# Turning a rounded numerical certificate into a proof: 5 electrons in 4 orbitals of Cl···F···OCHO with F 3.77 Å from Cl and 1.27 Å from O3

The reacting complex Cl···F···OCHO, with F 3.77 Å from Cl and 1.27 Å from O3, in a straight line. We keep 5 electrons in 4 localized ROHF/6-31G orbitals of the doublet, and freeze the other 44. Filled in the mean field: 1 = σ(F–O3), 2 = p(Cl). Half filled: 3 = p′(Cl). Empty: 4 = σ*(F–O3). Only the repulsion integrals that round to at least 20 millihartree in size are kept, and the mean field of the others is included in h.

H = Σ h_pq E_pq + ½ Σ (pq|rs) (E_pq E_rs − δ_qr E_ps), where E_pq = a†_p↑ a_q↑ + a†_p↓ a_q↓. It is defined by these rounded integrals, in units of 10 millihartree, with h_pq = h_qp and (pq|rs) = (qp|rs) = (rs|pq). Any others are zero.
h11 = −239, h22 = −172, h33 = −174, h44 = −133, h14 = −6
(11|11) = 83, (11|22) = 12, (11|33) = 13, (11|44) = 77, (22|22) = 53, (22|33) = 48, (22|44) = 12, (33|33) = 54, (33|44) = 13, (44|44) = 78
(14|14) = 24, (23|23) = 3
(11|14) = 5, (33|14) = 2

Proved bounds are rounded outwards, and the gaps between them come from the printed numbers. Means, estimates and other approximate numbers below are rounded one at a time, so a list of them can miss its exact total in the last digit, and one that shows as zero may just be small.

Let E be the lowest energy of 5 electrons with total spin 1/2. A numerical solver can find a sum of squares that nearly equals H − L, but its output is inexact, so it proves nothing as it stands. The aim is to repair it while giving up as little of L as possible. We keep very few digits here, so that the cost of each step shows.

## A trial state

H is small enough to diagonalize numerically, so we use the ground state and its energy to choose a short trial state, allowing up to nine configurations and 30 determinants in all. For an upper bound, mix these configurations, where |22↑0⟩ means a†_1↑ a†_1↓ a†_2↑ a†_2↓ a†_3↑ acting on the vacuum, and so on:
φ1 = |22↑0⟩
φ2 = |02↑2⟩
The determinant |22↑0⟩ has the energy −2·239 − 2·172 − 174 + 83 + 53 + 4·12 + 2·13 + 2·48 − 3 = −693. By the Slater–Condon rules, the lower triangle of ⟨φi|H + 693|φj⟩ is
φ1: 0
φ2: 24, 207
Take ψ = 50 φ1 − 6 φ2. Then ⟨ψ|H + 693|ψ⟩ = −6948 and ⟨ψ|ψ⟩ = 2536, so E ≤ −693 − 6948/2536 ≤ −695.73.

## The solver's answer

Let e_pqrs = E_pq E_rs − δ_qr E_ps, n_p = E_pp and T_pq = E_pq + E_qp, with numbers in place of subscripts, as in e1123, let N count the electrons, and let S² be the square of their total spin. P_pp = a_p↓ a_p↑ and P_pq = a_q↓ a_p↑ + a_p↓ a_q↑ remove singlet pairs. R_pq = (√2 a_q↑ a_p↑, a_q↓ a_p↑ + a_q↑ a_p↓, √2 a_q↓ a_p↓) removes a triplet pair. S_pq = ½ a_p† σ a_q, with σ the Pauli matrices, is a spin vector. Products of vectors are summed over their components. We give the solver a small penalty, refined over three runs, that favours using fewer operators. The solver says that H − L ≈ Σ G_XY X†Y + Z, with L = −695.78, where
Z = (N − 5)(−114.4 + 23.2 n1 + 11.8 n2 + 16.5 n3 + 22.3 n4 + 2 T14)
vanishes on the states in question. G should be positive semidefinite, which would make the first part a sum of squares. It has these blocks, shown by their lower triangles.

Block 1:
R14: 7.8

Block 2:
P22†: 14.6
P33†: 3, 0.6

Block 3:
P23†: 3

Block 4:
R14†: 17.1

Block 5:
n1: 18.3
E14: 2.5, 62.4
n2: −11.5, −1.8, 7.4
n3: −13.4, 0, 8.3, 10.1
E41: 0.3, 7.2, −0.2, 0, 0.8
n4: 17.6, 0.9, −11.1, −12.9, 0.1, 17

Block 6:
S11: 0
S14: −0.3, 56.6
S41: 0, −6.4, 0.7
S44: 0, 4.6, −0.5, 0.4

## What is wrong with it

First, the identity isn't exact. To find the error ε = H − L − Z − Σ G X†Y, put everything in normal order, using
P_pr†P_qs = e_pqrs + e_psrq, halved for each P with two equal indices
R_pr†R_qs = e_pqrs − e_psrq
E_qp†E_rs = e_pqrs + δ_qr E_ps
S_qp†S_rs = ¾ δ_qr E_ps − ¼ e_pqrs − ½ e_psrq
The adjoints of P and R give the same two-electron terms, along with one-electron terms and constants from their commutators. An operator and its adjoint have the same mean in a real state, so we count them together. For example, here are a few coefficients in H, less those in Z and in each block that has them:
e1114: 10 − 4 − 5.6 − 0.45 = −0.05
e1144: 77 − 45.5 − 7.8 − 17.1 − 35.2 + 28.65 = 0.05
e1441: 24 + 7.8 + 17.1 − 63.2 + 14.325 = 0.025
e2233: 48 − 28.3 − 3 − 16.6 = 0.1
e3333: 27 − 16.5 − 0.3 − 10.1 = 0.1
Altogether,
ε = −0.02 − 0.125 E11 − 0.2 E22 − 0.1 E33 − 0.25 E44 − 0.05 e1114 + 0.1 e1133 + 0.05 e1144 + 0.025 e1441 + 0.15 e1444 + 0.1 e2233 + 0.1 e2244 + 0.1 e3333

Second, an optimal G has eigenvalues at zero, and rounding pushes some of them below it. The blocks' lowest eigenvalues, rounded down and checked exactly, are 7.8, −0.016, 3, 17.1, −0.034 and −0.059.

## The crudest repair

The mean of each E is at most 2 in size, and that of each e at most 4. Adding up the sizes of the coefficients gives ε ≥ −0.02 − 2·0.675 − 4·0.675 = −4.07. A block whose lowest eigenvalue is −η is at least −η Σ X†X, and each X†X is at most its largest eigenvalue:
block 2: Σ X†X ≤ 1 + 1 = 2
block 5: Σ X†X ≤ 4 + 2 + 4 + 4 + 2 + 4 = 20
block 6: Σ X†X ≤ 0.75 + 1.5 + 1.5 + 0.75 = 4.5
So E ≥ −695.78 − 4.07 − 2·0.016 − 20·0.034 − 4.5·0.059 = −700.8275.

## Using the number of pairs

That allows every term of ε to be as bad as the limits of 2 and 4 permit, all at once, although its mean in ψ is only about −0.37. A better way is to treat ε like a Hamiltonian. For a fixed number of particles it is a constant plus a sum over pairs, with its one-particle part shared among each particle's partners. So it is at least that constant, plus the number of singlet pairs times the lowest singlet eigenvalue of that two-particle matrix, and the same for triplets. Here the electrons form 4 singlet and 6 triplet pairs, and the 3 holes 1.5 and 1.5. With the eigenvalues rounded down,
by electrons, ε ≥ −0.02 − 4·0.194 − 6·0.088 = −1.324
by holes, ε ≥ 0.18 − 1.5·0.3 − 1.5·0.275 = −0.6825

The same method applies to the sum of the terms −η Σ X†X, whose mean in ψ is about −0.46. By electrons, it is at least −0.032 − 4·0.093 − 6·0.044 = −0.668. By holes, it is at least −0.544 + 1.5·0.04 = −0.484. So E ≥ −695.78 − 0.6825 − 0.484 = −696.9465.

## Letting the pair blocks absorb the errors

An error only matters in the directions where G is nearly zero. Elsewhere G can absorb it for nothing. The blocks of P and R are themselves a two-particle matrix for electrons, and those of their adjoints are one for holes. So add ε, and the terms −η Σ X†X of all the other blocks, to one of these before taking its lowest eigenvalues.
With block 1, by electrons, the sum is at least −0.052 − 4·0.251 − 6·0.132 = −1.848.
With blocks 2, 3 and 4, by holes, the sum is at least −0.364 − 1.5·0.278 − 1.5·0.235 = −1.1335.
So E ≥ −695.78 − 1.1335 = −696.9135.
We try the remaining repairs only by holes.

## Raising only the cheap diagonal entries

Adding η to every diagonal entry of a block costs η times the mean of Σ X†X. It may be cheaper to raise only the entries that its negative directions need, and among those to prefer an X†X with a small mean in ψ.
In block 5 the means are about 3.94, 0.03, 4.00, 1.00, 1.97 and 0.06. Adding 0.04 for E41 and 0.02 for n4 makes it positive.
In block 6 the means are about 0.00, 0.02, 1.48 and 0.00. Adding 0.14 for S11, 0.05 for S41 and 0.07 for S44 makes it positive.
With these in place of the terms in η, the sum by holes is at least 0.1 − 1.5·0.315 − 1.5·0.315 = −0.845. So E ≥ −695.78 − 0.845 = −696.625.

## Writing out the squares instead

Another way to make a block positive is to write it as explicit squares. Complete the square on its largest diagonal entry, round the coefficients, and repeat until only rounding errors are left. Squares are positive however they are rounded, and what is left of the block joins ε.
block 5: 62.4|E14 + 0.04 n1 − 0.03 n2 + 0.12 E41 + 0.01 n4|² + 18.2|n1 − 0.63 n2 − 0.74 n3 + 0.97 n4|²
block 6: 56.6|S14 − 0.01 S11 − 0.11 S41 + 0.08 S44|²
With no terms in η, the sum by holes is then at least 1.07216 − 1.5·1.09 − 1.5·0.889 = −1.89634. So E ≥ −695.78 − 1.89634 = −697.67634.

## What each repair costs

| repair | loss from L, in millihartree |
| --- | --- |
| adding up the sizes | 50.5 |
| counting pairs | 11.7 |
| absorbing the errors | 11.3 |
| raising only the cheap entries | 8.45 |
| writing out the squares | 19.0 |

## Result

So, rounding outwards, −696.63 ≤ E ≤ −695.73 is proved for this Hamiltonian. The window is 0.90 wide (about 9.0 millihartree). Diagonalizing in floating point gives E ≈ −695.78, which isn't part of the proof.

# The same method for the π electrons of the cation [C+]1=CO1

The cation C₂HO⁺ (SMILES [C+]1=CO1, with its heavy atoms numbered from the left). Bond lengths in Å: C2–O 1.26. We keep 2 electrons in 3 atom-centred combinations of RHF/6-31G orbitals, and freeze the other 18. They are 1 = p(C1), 2 = p(C2), 3 = p(O).

H = Σ h_pq E_pq + ½ Σ (pq|rs) (E_pq E_rs − δ_qr E_ps), where E_pq = a†_p↑ a_q↑ + a†_p↓ a_q↓. It is defined by these rounded integrals, in millihartree, with h_pq = h_qp and (pq|rs) = (qp|rs) = (rs|pq). Any others are zero.
h11 = −933, h22 = −1060, h33 = −1567, h12 = −119, h13 = −115, h23 = −137
(11|11) = 645, (11|22) = 316, (11|33) = 343, (22|22) = 650, (22|33) = 356, (33|33) = 848
(12|12) = 3, (13|13) = 3, (23|23) = 3
(11|12) = −3, (11|13) = 1, (11|23) = 2, (22|12) = −4, (22|13) = 2, (22|23) = 1, (33|12) = 4, (33|13) = −10, (33|23) = −11
(13|23) = 1

Let E be the lowest energy of 2 electrons with total spin 0.

## A trial state

H is small enough to diagonalize numerically, so we use the ground state and its energy to choose a short trial state, allowing up to nine configurations and 30 determinants in all. For an upper bound, mix these configurations, where |0↑↓⟩ means a†_2↑ a†_3↓ acting on the vacuum, and so on:
φ1 = |0↑↓⟩ − |0↓↑⟩
φ2 = |002⟩
φ3 = |↑0↓⟩ − |↓0↑⟩
φ4 = |↑↓0⟩ − |↓↑0⟩
φ5 = |020⟩
φ6 = |200⟩
The determinant |0↑↓⟩ has the energy −1060 − 1567 + 356 = −2271. By the Slater–Condon rules, the lower triangle of ⟨φi|H + 2271|φj⟩ is
φ1: 6
φ2: −296, −15
φ3: −228, −250, 234
φ4: −226, 2, −270, 1194
φ5: −272, 3, 0, −246, 801
φ6: 0, 3, −228, −244, 3, 1050
Take ψ = 36 φ1 + 50 φ2 + 26 φ3 + 10 φ4 + 10 φ5 + 6 φ6. Then ⟨ψ|H + 2271|ψ⟩ = −2418072 and ⟨ψ|ψ⟩ = 6780, so E ≤ −2271 − 2418072/6780 ≤ −2627.6.

## The solver's answer

Here we let the solver use only one-electron operators and the P and R. The solver says that H − L ≈ Σ G_XY X†Y + Z, with L = −2627.7, where
Z = (N − 2)(−1314 + 184 n1 + 266 n2 + 370 n3 + 16 T12 + 18 T13 + 20 T23) + 9 S²
vanishes on the states in question. G should be positive semidefinite, which would make the first part a sum of squares. It has these blocks, shown by their lower triangles.

Block 1:
P11: 261
P22: 153, 90
P33: 27, 16, 3
P12: −32, −19, −3, 4
P13: −21, −13, −2, 3, 2
P23: −38, −22, −4, 5, 3, 5

Block 2:
n1: 16
E12: 5, 13
E13: −5, −6, 3
E21: 32, 8, −10, 68
n2: 5, 17, −8, 9, 24
E23: −10, −7, 5, −21, −9, 9
E31: 17, 12, −8, 19, 8, −8, 88
E32: 23, 23, −14, 56, 36, −26, −24, 109
n3: −25, −23, 14, −51, −30, 23, −29, −66, 62

Block 3:
S11: 2
S12: 10, 72
S13: −5, −29, 15
S21: 21, 111, −49, 215
S22: 2, 16, −5, 20, 4
S23: −7, −38, 21, −71, −6, 29
S31: 14, 2, 5, 98, −5, −6, 299
S32: 4, 118, −29, 87, 38, −26, −155, 414
S33: 3, 9, −5, 25, 1, −9, 20, −12, 4

## What is wrong with it

First, the identity isn't exact.
For example, here are a few coefficients in H, less those in Z and in each block that has them:
e1122: 316 − 445.5 − 4 − 10 + 144.5 = 1
e1123: 4 − 40 − 6 − 26 + 67.5 = −0.5
e1233: 8 − 32 − 6 + 148 − 117 = 1
e2222: 325 − 259.25 − 45 − 24 + 3 = −0.25
e3333: 424 − 363.25 − 1.5 − 62 + 3 = 0.25
Altogether,
ε = −0.3 − 0.75 E11 + 1.5 E12 − 0.25 E22 − 1.5 E23 + 0.25 E33 + 0.25 e1111 − 1.5 e1112 − 2.5 e1113 + e1122 − 0.5 e1123 + 0.5 e1212 + 1.5 e1213 + 0.75 e1221 − 0.5 e1223 − 0.5 e1231 + 1.5 e1232 + e1233 − 0.5 e1313 − 0.5 e1323 + 0.5 e1331 + e1332 + 0.5 e1333 − 0.25 e2222 + 1.5 e2233 + 0.75 e2332 + 0.5 e2333 + 0.25 e3333

Second, an optimal G has eigenvalues at zero, and rounding pushes some of them below it. The blocks' lowest eigenvalues, rounded down and checked exactly, are −0.83, −1.18 and −1.16.

## The crudest repair

Adding up the sizes of the coefficients gives ε ≥ −0.3 − 2·4.25 − 4·18.25 = −81.8. A block whose lowest eigenvalue is −η is at least −η Σ X†X, and each X†X is at most its largest eigenvalue:
block 1: Σ X†X ≤ 1 + 1 + 1 + 2 + 2 + 2 = 9
block 2: Σ X†X ≤ 4 + 2 + 2 + 2 + 4 + 2 + 2 + 2 + 4 = 24
block 3: Σ X†X ≤ 0.75 + 1.5 + 1.5 + 1.5 + 0.75 + 1.5 + 1.5 + 1.5 + 0.75 = 11.25
So E ≥ −2627.7 − 81.8 − 9·0.83 − 24·1.18 − 11.25·1.16 = −2758.34.

## Using the number of pairs

That allows every term of ε to be as bad as the limits of 2 and 4 permit, all at once, although its mean in ψ is only about 1.2. A better way is to treat ε like a Hamiltonian. Here the electrons form 1 singlet and 0 triplet pairs, and the 4 holes 3 and 3. With the eigenvalues rounded down,
by electrons, ε ≥ −0.3 − 4.03 = −4.33
by holes, ε ≥ 4.7 − 3·3.32 − 3·1.59 = −10.03

The same method applies to the sum of the terms −η Σ X†X, whose mean in ψ is about −14.3. By electrons, it is at least −14.58. By holes, it is at least −21.63 − 3·1.58 + 3·3.64 = −15.45. So E ≥ −2627.7 − 4.33 − 14.58 = −2646.61.

## Letting the pair blocks absorb the errors

The blocks of P and R are themselves a two-particle matrix for electrons, and those of their adjoints are one for holes. So add ε, and the terms −η Σ X†X of all the other blocks, to one of these before taking its lowest eigenvalues.
With block 1, by electrons, the sum is at least −0.3 − 15.67 = −15.97.
So E ≥ −2627.7 − 15.97 = −2643.67.

## Raising only the cheap diagonal entries

In block 2 the means are about 0.25, 0.47, 1.52, 0.27, 0.47, 1.70, 0.44, 0.82 and 2.06. Adding 1.3 for n1, 1.2 for E13, 2.1 for E21, 1 for n2, 0.4 for E23 and 1.7 for n3 makes it positive.
In block 3 the means are about 0.17, 0.31, 0.84, 0.16, 0.31, 0.70, 0.03, 0.04 and 0.44. Adding 0.9 for S11, 1 for S12, 1.3 for S13, 0.8 for S22, 0.5 for S23 and 1.7 for S33 makes it positive.
With these in place of the terms in η, the sum by electrons is at least −0.3 − 12.23 = −12.53. So E ≥ −2627.7 − 12.53 = −2640.23.

## Writing out the squares instead

block 2: 109|E32 + 0.21 n1 + 0.21 E12 − 0.13 E13 + 0.51 E21 + 0.33 n2 − 0.24 E23 − 0.22 E31 − 0.61 n3|² + 82.7|E31 + 0.27 n1 + 0.21 E12 − 0.13 E13 + 0.38 E21 + 0.19 n2 − 0.17 E23 − 0.53 n3|² + 27.7|E21 + 0.43 n1 − 0.37 E12 + 0.05 E13 − 0.55 n2 − 0.08 E23 − 0.02 n3|²
block 3: 414|S32 + 0.01 S11 + 0.29 S12 − 0.07 S13 + 0.21 S21 + 0.09 S22 − 0.06 S23 − 0.37 S31 − 0.03 S33|² + 242|S31 + 0.06 S11 + 0.19 S12 − 0.02 S13 + 0.54 S21 + 0.04 S22 − 0.06 S23 + 0.06 S33|² + 126|S21 + 0.1 S11 + 0.48 S12 − 0.32 S13 + 0.06 S22 − 0.46 S23 + 0.16 S33|²
With no terms in η, the sum by electrons is then at least −0.3 − 7.3 = −7.6. So E ≥ −2627.7 − 7.6 = −2635.3.

## What each repair costs

| repair | loss from L, in millihartree |
| --- | --- |
| adding up the sizes | 131 |
| counting pairs | 18.9 |
| absorbing the errors | 16.0 |
| raising only the cheap entries | 12.5 |
| writing out the squares | 7.60 |

## Result

So −2635.3 ≤ E ≤ −2627.6 is proved for this Hamiltonian. The window is 7.7 millihartree wide. Diagonalizing in floating point gives E ≈ −2627.7, which isn't part of the proof.

# The same method for one C–N σ bond and one lone pair of the molecule N[Si]1=CN1

The molecule CH₄N₂Si (SMILES N[Si]1=CN1, with its heavy atoms numbered from the left). Bond lengths in Å: C–N4 1.61. We keep 4 electrons in 3 delocalized RHF/cc-pVDZ orbitals, named by their main parts, and freeze the other 34. Filled in the mean field: 1 = σ(C–N4) + sp(N4), 2 = σ(C–N4) − sp(N4). Empty: 3 = σ*(C–N4).

H = Σ h_pq E_pq + ½ Σ (pq|rs) (E_pq E_rs − δ_qr E_ps), where E_pq = a†_p↑ a_q↑ + a†_p↓ a_q↓. It is defined by these rounded integrals, in units of 5 millihartree, with h_pq = h_qp and (pq|rs) = (qp|rs) = (rs|pq). Any others are zero.
h11 = −487, h22 = −411, h33 = −289, h12 = 10, h13 = 58, h23 = 13
(11|11) = 137, (11|22) = 106, (11|33) = 117, (22|22) = 124, (22|33) = 93, (33|33) = 121
(12|12) = 14, (13|13) = 26, (23|23) = 10
(11|12) = 2, (11|13) = −17, (11|23) = 3, (22|12) = −12, (22|13) = −20, (22|23) = −11, (33|12) = 8, (33|13) = −1, (33|23) = 5
(12|13) = 8, (12|23) = 2, (13|23) = 10

Let E be the lowest energy of 4 electrons with total spin 0.

## A trial state

H is small enough to diagonalize numerically, so we use the ground state and its energy to choose a short trial state, allowing up to nine configurations and 30 determinants in all. For an upper bound, mix these configurations, where |↑↓2⟩ means a†_1↑ a†_2↓ a†_3↑ a†_3↓ acting on the vacuum, and so on:
φ1 = |220⟩
φ2 = |022⟩
φ3 = |↑↓2⟩ − |↓↑2⟩
φ4 = |202⟩
The determinant |220⟩ has the energy −2·487 − 2·411 + 137 + 124 + 4·106 − 2·14 = −1139. By the Slater–Condon rules, the lower triangle of ⟨φi|H + 1139|φj⟩ is
φ1: 0
φ2: 26, 336
φ3: −20, 8, 576
φ4: 10, 14, 36, 261
Take ψ = 50 φ1 − 4 φ2 + 2 φ3 − 2 φ4. Then ⟨ψ|H + 1139|ψ⟩ = −7868 and ⟨ψ|ψ⟩ = 2528, so E ≤ −1139 − 7868/2528 ≤ −1142.11.

## The solver's answer

Here we let the solver use only one-electron operators and the adjoints of the P and R. The solver says that H − L ≈ Σ G_XY X†Y + Z, with L = −1142.17, where
Z = (N − 4)(−231.9 + 85.8 n1 + 22.6 n2 + 85.2 n3 + 11.3 T12 − 18.3 T13 + T23) + 32.7 S²
vanishes on the states in question. G should be positive semidefinite, which would make the first part a sum of squares. It has these blocks, shown by their lower triangles.

Block 1:
P11†: 7.6
P22†: 29.3, 120.9
P33†: 1.4, 4.9, 0.3
P12†: −4.2, −28.4, 0.1, 20.8
P13†: −0.2, −1.1, 0, 0.7, 0
P23†: −2.7, −10.1, −0.5, 1, 0, 1

Block 2:
R12†: 0.1
R13†: −0.9, 6.9
R23†: 0, 0.3, 0

Block 3:
n1: 3.4
E12: 3.3, 3.4
E13: 1.3, 5.3, 86.5
E21: −8.4, −7.6, 8.2, 22.6
n2: −3.4, −3.4, −2.2, 8.4, 3.5
E23: 1.3, 2.7, 13.3, 1.6, −1.6, 41.6
E31: 0.2, 0.5, 7.1, 0.7, −0.2, 2.6, 0.6
E32: 0.1, 0.3, 3.8, 0.3, −0.2, 2.2, 0.4, 0.2
n3: −0.7, −0.3, 7.8, 3, 0.6, 3.1, 0.7, 0.4, 1

Block 4:
S11: 0
S12: 0, 0
S13: 0.1, −1.7, 85.8
S21: 0, 0.1, −2.8, 0.1
S22: 0, 0, 2, −0.1, 0
S23: 0, −0.2, 12.1, −0.4, 0.3, 1.7
S31: 0, 0.1, −6.9, 0.2, −0.2, −1, 0.6
S32: 0, 0.1, −3.7, 0.1, −0.1, −0.5, 0.3, 0.2
S33: 0, 0.3, −12.7, 0.4, −0.3, −1.8, 1, 0.5, 1.9

## What is wrong with it

First, the identity isn't exact.
For example, here are a few coefficients in H, less those in Z and in each block that has them:
e1113: −34 + 36.6 + 0.4 − 3 + 0.15 = 0.15
e1122: 106 − 92.05 − 20.8 − 0.1 + 6.8 + 0.05 = −0.1
e1123: 6 − 2 − 1.4 + 1.8 − 2.8 − 1.5 = 0.1
e1221: 14 + 32.7 − 20.8 + 0.1 − 26 + 0.025 = 0.025
e2333: 10 − 2 + 1 − 7 − 1.95 = 0.05
Altogether,
ε = 0.17 + 0.05 E11 − 0.1 E12 − 0.45 E13 − 0.075 E22 − 0.05 E23 − 0.175 E33 + 0.025 e1111 + 0.15 e1113 − 0.1 e1122 + 0.1 e1123 + 0.05 e1133 + 0.05 e1212 − 0.05 e1213 + 0.025 e1221 + 0.05 e1222 − 0.15 e1223 + 0.05 e1231 + 0.05 e1232 + 0.15 e1233 + 0.05 e1313 − 0.05 e1323 + 0.1 e1331 + 0.1 e1332 + 0.05 e1333 − 0.025 e2222 + 0.1 e2223 + 0.15 e2233 − 0.05 e2323 + 0.075 e2332 + 0.05 e2333 + 0.1 e3333

Second, an optimal G has eigenvalues at zero, and rounding pushes some of them below it. The blocks' lowest eigenvalues, rounded down and checked exactly, are −0.064, −0.054, −0.107 and −0.136.

## The crudest repair

Adding up the sizes of the coefficients gives ε ≥ 0.17 − 2·0.9 − 4·1.9 = −9.23. A block whose lowest eigenvalue is −η is at least −η Σ X†X, and each X†X is at most its largest eigenvalue:
block 1: Σ X†X ≤ 1 + 1 + 1 + 2 + 2 + 2 = 9
block 2: Σ X†X ≤ 6 + 6 + 6 = 18
block 3: Σ X†X ≤ 4 + 2 + 2 + 2 + 4 + 2 + 2 + 2 + 4 = 24
block 4: Σ X†X ≤ 0.75 + 1.5 + 1.5 + 1.5 + 0.75 + 1.5 + 1.5 + 1.5 + 0.75 = 11.25
So E ≥ −1142.17 − 9.23 − 9·0.064 − 18·0.054 − 24·0.107 − 11.25·0.136 = −1157.046.

## Using the number of pairs

That allows every term of ε to be as bad as the limits of 2 and 4 permit, all at once, although its mean in ψ is only about −0.32. A better way is to treat ε like a Hamiltonian. Here the electrons form 3 singlet and 3 triplet pairs, and the 2 holes 1 and 0. With the eigenvalues rounded down,
by electrons, ε ≥ 0.17 − 3·0.217 − 3·0.14 = −0.901
by holes, ε ≥ −0.03 − 0.395 = −0.425

The same method applies to the sum of the terms −η Σ X†X, whose mean in ψ is about −1.76. By electrons, it is at least −1.548 − 3·0.212 + 3·0.1 = −1.884. By holes, it is at least −1.284 − 0.536 = −1.82. So E ≥ −1142.17 − 0.425 − 1.82 = −1144.415.

## Letting the pair blocks absorb the errors

The blocks of P and R are themselves a two-particle matrix for electrons, and those of their adjoints are one for holes. So add ε, and the terms −η Σ X†X of all the other blocks, to one of these before taking its lowest eigenvalues.
With blocks 1 and 2, by holes, the sum is at least −1.314 − 0.762 = −2.076.
So E ≥ −1142.17 − 2.076 = −1144.246.

## Raising only the cheap diagonal entries

In block 3 the means are about 3.97, 0.02, 0.02, 0.01, 3.98, 0.01, 1.98, 1.98 and 0.04. Adding 0.02 for n1, 0.22 for E12, 0.12 for E21, 0.01 for n2, 0.18 for E31, 0.15 for E32 and 0.16 for n3 makes it positive.
In block 4 the means are about 0.00, 0.01, 0.01, 0.00, 0.00, 0.00, 1.48, 1.48 and 0.00. Adding 0.05 for S11, 0.2 for S12, 0.17 for S21, 0.21 for S22, 0.05 for S23, 0.01 for S32 and 0.23 for S33 makes it positive.
With these in place of the terms in η, the sum by holes is at least −0.79 − 0.674 = −1.464. So E ≥ −1142.17 − 1.464 = −1143.634.

## Writing out the squares instead

block 3: 86.5|E13 + 0.02 n1 + 0.06 E12 + 0.09 E21 − 0.03 n2 + 0.15 E23 + 0.08 E31 + 0.04 E32 + 0.09 n3|² + 39.7|E23 + 0.03 n1 + 0.05 E12 + 0.01 E21 − 0.03 n2 + 0.04 E31 + 0.04 E32 + 0.05 n3|² + 21.9|E21 − 0.39 n1 − 0.37 E12 + 0.39 n2 + 0.1 n3|²
block 4: 85.8|S13 − 0.02 S12 − 0.03 S21 + 0.02 S22 + 0.14 S23 − 0.08 S31 − 0.04 S32 − 0.15 S33|²
With no terms in η, the sum by holes is then at least 0.0826 − 0.826 = −0.7434. So E ≥ −1142.17 − 0.7434 = −1142.9134.

## What each repair costs

| repair | loss from L, in millihartree |
| --- | --- |
| adding up the sizes | 74.4 |
| counting pairs | 11.2 |
| absorbing the errors | 10.4 |
| raising only the cheap entries | 7.32 |
| writing out the squares | 3.72 |

## Result

So, rounding outwards, −1142.92 ≤ E ≤ −1142.11 is proved for this Hamiltonian. The window is 0.81 wide (about 4.1 millihartree). Diagonalizing in floating point gives E ≈ −1142.16, which isn't part of the proof.